An expectation value from energy bounds for a Coulomb-plus-quadratic potential in five dimensions

(a) A particle in five dimensions has H = −∇² + V with V = 4r² − 6/r (ħ²/2m = 1). E₀ is its lowest energy. Enclose ⟨r⟩₀, the average in the eigenstate of energy E₀.
(b) E₀ is its lowest energy with angular momentum ℓ = 1. The rest is as in (a).

Bounds are rounded outwards (lower ones down, upper ones up). Gaps and percentages come from the rounded numbers as printed.

(a) The ground state has no node, so work among radial states. Here ∇²ψ = ψ″ + 4ψ′/r, with weight r⁴.

If H + λO ≥ e, then E₀ + λ⟨O⟩₀ ≥ e. With an upper bound on E₀, each sign of λ bounds ⟨O⟩₀ from one side. Here O = r. Take ψ = (1 + 10r)φ with φ = e^(−4r), so that ψ′/φ = 6 − 40r. Averaging over the normalized φ², ⟨rⁿ⁺¹⟩/⟨rⁿ⟩ = (n + 5)/8, so ⟨1/r⟩ = 2, ⟨r⟩ = 5/8, ⟨r²⟩ = 15/32, ⟨r³⟩ = 105/256 and ⟨r⁴⟩ = 105/256. Then
  norm = ⟨100r² + 20r + 1⟩ = 375/8 + 25/2 + 1 = 483/8
  kinetic = ⟨1600r² − 480r + 36⟩ = 750 − 300 + 36 = 486
  potential = ⟨400r⁴ + 80r³ + 4r² − 600r − 120 − 6/r⟩ = 2625/16 + 525/16 + 15/8 − 375 − 120 − 12 = −1233/4
and E₀ ≤ (486 − 1233/4)/(483/8) = 474/161 < 2.945.

For real W(r), integrating ‖ψ′ + Wψ‖² by parts gives H = A†A + U, with A = d/dr + W and U = V + div W − W², where div W = W′ + 4W/r (it is enough to treat ψ that vanish near r = 0). As A†A ≥ 0, H ≥ inf U, and a number lies under U if the difference can be written with no negative term.

With λ = 4, V becomes 4r² + 4r − 6/r. For W = 9r/5 + 3/2,
  div W = 9 + 6/r and W² = 81r²/25 + 27r/5 + 9/4
  U = 19r²/25 − 7r/5 + 27/4
  U − 116/19 = 19r²/25 − 7r/5 + 49/76 = (19/25)(r − 35/38)² ≥ 0
so H + 4O ≥ 116/19 > 6.105. Hence ⟨O⟩₀ ≥ (116/19 − 474/161)/4 = 4835/6118 > 0.790.

With λ = −4, V becomes 4r² − 4r − 6/r. For W = 3r/2 + 13/20 + 1/(4r),
  div W = 15/2 + 13/(5r) + 3/(4r²) and W² = 9r²/4 + 39r/20 + 469/400 + 13/(40r) + 1/(16r²)
  U = 7r²/4 − 119r/20 + 2531/400 − 149/(40r) + 11/(16r²)
  r²(U + 23/25) = 7r⁴/4 − 119r³/20 + 2899r²/400 − 149r/40 + 11/16 = (7/4)(r² − 17r/10 + 5/8)² + (1/400)(r − 5/4)² ≥ 0
so H − 4O ≥ −23/25 = −0.92. Hence ⟨O⟩₀ ≤ (−23/25 − 474/161)/(−4) = 15553/16100 < 0.967.

So 0.790 ≤ ⟨r⟩₀ ≤ 0.967, a gap of 56% of the observable's standard deviation (0.317). Numerically (uncertified) ⟨r⟩₀ ≈ 0.8714. On the same scale the lower bound misses it by 26%, and the upper by 30%.

(b) Writing ψ = rYf(r), with Y a spherical harmonic, makes f a radial function in 7 dimensions, with ∇²f = f″ + 6f′/r and weight r⁶.

The state f = e^(−a²r²/2) has ⟨rⁿ⁺²⟩/⟨rⁿ⟩ = (n + 7)/(2a²) and ⟨r⟩ = 16/(5√π·a), and kinetic energy 7a²/2. So ⟨H⟩ = 7a²/2 + 14/a² − 32a/(5√π), which has a minimum near a = 1.56, and a = 8/5 gives E₀ ≤ 224/25 + 175/32 − 256/(25√π) < 8.652. That decimal is used below.

For real W(r), integrating ‖f′ + Wf‖² by parts gives H = A†A + U, with A = d/dr + W and U = V + div W − W², where div W = W′ + 6W/r (it is enough to treat f that vanish near r = 0).

With λ = 2, V becomes 4r² + 2r − 6/r. For W = 9r/5 + 1,
  div W = 63/5 + 6/r and W² = 81r²/25 + 18r/5 + 1
  U = 19r²/25 − 8r/5 + 58/5
  U − 1022/95 = 19r²/25 − 8r/5 + 16/19 = (19/25)(r − 20/19)² ≥ 0
so H + 2O ≥ 1022/95 > 10.757. Hence ⟨O⟩₀ ≥ (1022/95 − 8.652)/2 = 10003/9500 > 1.052.

With λ = −2, V becomes 4r² − 2r − 6/r. For W = 9r/5 + 2/5 + 3/(16r),
  div W = 63/5 + 12/(5r) + 15/(16r²) and W² = 81r²/25 + 36r/25 + 167/200 + 3/(20r) + 9/(256r²)
  U = 19r²/25 − 86r/25 + 2353/200 − 15/(4r) + 231/(256r²)
  r²(U − 621/100) = 19r⁴/25 − 86r³/25 + 1111r²/200 − 15r/4 + 231/256 = (r − 19/12)²[(19/25)(r − 155/228)² + 659/569772] + (9409/374850)(r − 505/582)² ≥ 0
so H − 2O ≥ 621/100 = 6.21. Hence ⟨O⟩₀ ≤ (621/100 − 8.652)/(−2) = 1221/1000 = 1.221.

So 1.052 ≤ ⟨r⟩₀ ≤ 1.221, a gap of 51% of the observable's standard deviation (0.334). Numerically (uncertified) ⟨r⟩₀ ≈ 1.1493. On the same scale the lower bound misses it by 29%, and the upper by 21%.